Rydberg blockade on a king's graph with vacancies (21 atoms), at detuning Δ = 0

21 atoms sit on a square grid of spacing 1 (dots are empty):
  .  1  2  .  3
  4  5  6  7  8
  9  .  . 10 11
 12 13 14 15 16
 17 18 19 20 21
A radius of 1.6 blockades 49 pairs. No such pair may be doubly excited. In units of half the Rabi frequency, H = −Σ σˣᵢ − Δk on the allowed configurations, where k counts excited atoms and Δ = 0. Bound the lowest energy E₀.

Bounds, including those on Hψ/ψ, ⟨k⟩ and the cliques' levels, are rounded outwards (lower ones down, upper ones up). Widths come from the printed bounds.

Keeping the blockade only inside the cliques {1,2,5,6}, {3}, {4,9}, {7,8,10,11}, {12,13,17,18}, {14,15,19,20}, {16,21} enlarges the space, which can only lower the energy. Each clique is then a superatom whose drive grows as √size, with lowest level −√4 = −2, −√2 > −1.415 and −√1 = −1, so E₀ ≥ −4×2 − 2×1.415 − 1 = −11.83.

Off-diagonal elements are ≤ 0, so E₀ ≥ min Hψ/ψ for any ψ > 0 (Barta). The N(k) configurations with k excitations leave at most F(k) atoms free to be excited. Take ψ = 0.58ᵏ. Then Hψ/ψ (last column) is lowest for an excited set that leaves the most free:
k | N | such a set | its free atoms | F | −k/0.58 − 0.58F ≥
0 | 1 | {} | {1…21} | 21 | −12.18
1 | 21 | {3} | {1,2,4,5,6,9…21} | 18 | −12.17
2 | 161 | {2,3} | {4,9…21} | 14 | −11.57
3 | 561 | {2,3,4} | {10…21} | 12 | −12.14
4 | 905 | {1,3,9,17} | {10,11,14,15,16,19,20,21} | 8 | −11.54
5 | 629 | {2,3,4,11,21} | {12,13,14,17,18,19} | 6 | −12.11
6 | 184 | {3,9,11,14,17,21} | {1,2,6} | 3 | −12.09
7 | 18 | {1,3,9,10,17,19,21} | {} | 0 | −12.07
So this ψ gives E₀ ≥ −12.18. From above, ψ = 0.5ᵏ weights the rows by N×0.25ᵏ ≈ 1, 5.25, 10.1, 8.77, 3.54, 0.614, 0.0449, 0.00110. The unrounded weights give ⟨k⟩ ≥ 2.3625, so E₀ ≤ −(2/0.5)⟨k⟩ ≤ −9.45.

Now let ψ be any function of k. Barta gives E₀ ≥ −11.87 if every ratio r(k) = ψ(k+1)/ψ(k) has F(k)r(k) ≤ 11.87 − k/r(k−1). Rounding each down:
  r(0) = 11.87/21 → 0.5652
  r(1) = (11.87 − 1/0.5652)/18 → 0.5611
  r(2) = (11.87 − 2/0.5611)/14 → 0.5932
  r(3) = (11.87 − 3/0.5932)/12 → 0.5677
  r(4) = (11.87 − 4/0.5677)/8 → 0.603
  r(5) = (11.87 − 5/0.603)/6 → 0.5963
  r(6) = (11.87 − 6/0.5963)/3 → 0.6026
and finally 11.87 − 7/0.6026 ≈ 0.25 ≥ 0. This is a tridiagonal eigenproblem with squared off-diagonals (k+1)F(k) = 21, 36, 42, 48, 40, 36, 21. Rayleigh's upper bound replaces F(k) by its mean (k+1)N(k+1)/N(k), giving 21, 2²×161/21 ≈ 30.7, 3²×561/161 ≈ 31.4, 4²×905/561 ≈ 25.8, 5²×629/905 ≈ 17.4, 6²×184/629 ≈ 10.5, 7²×18/184 ≈ 4.79.

Barta's and Rayleigh's bounds, each optimized separately, with parameters counted after symmetry and widths relative to the 9.7655 that driving provably gains:
  ψ(k), from the two tridiagonal eigenvalues (7 parameters): [−11.8676, −9.4735], 25%
  a factor per excited atom (21 parameters, 0.1 s): [−11.1615, −9.7280], 15%
  × a function of k (27 parameters, 0.2 s): [−10.7126, −9.7364], 10%
  × a factor per free atom (45 parameters, 0.9 s): [−9.9107, −9.7636], 1.5%
  × pair factors at distance 2 in the blockade graph (88 parameters, 3 s): [−9.8547, −9.7642], 0.93%
  eigenvector (all 2480 configurations): [−9.7656, −9.7655]

Eigenvectors also give E₀ ≥ −9.1217 at Δ = −0.25 and −10.4861 at 0.25. By concavity in Δ, the ground state's ⟨k⟩ lies between 4(9.7655 − 9.1217) = 2.5752 and 4(10.4861 − 9.7655) = 2.8824.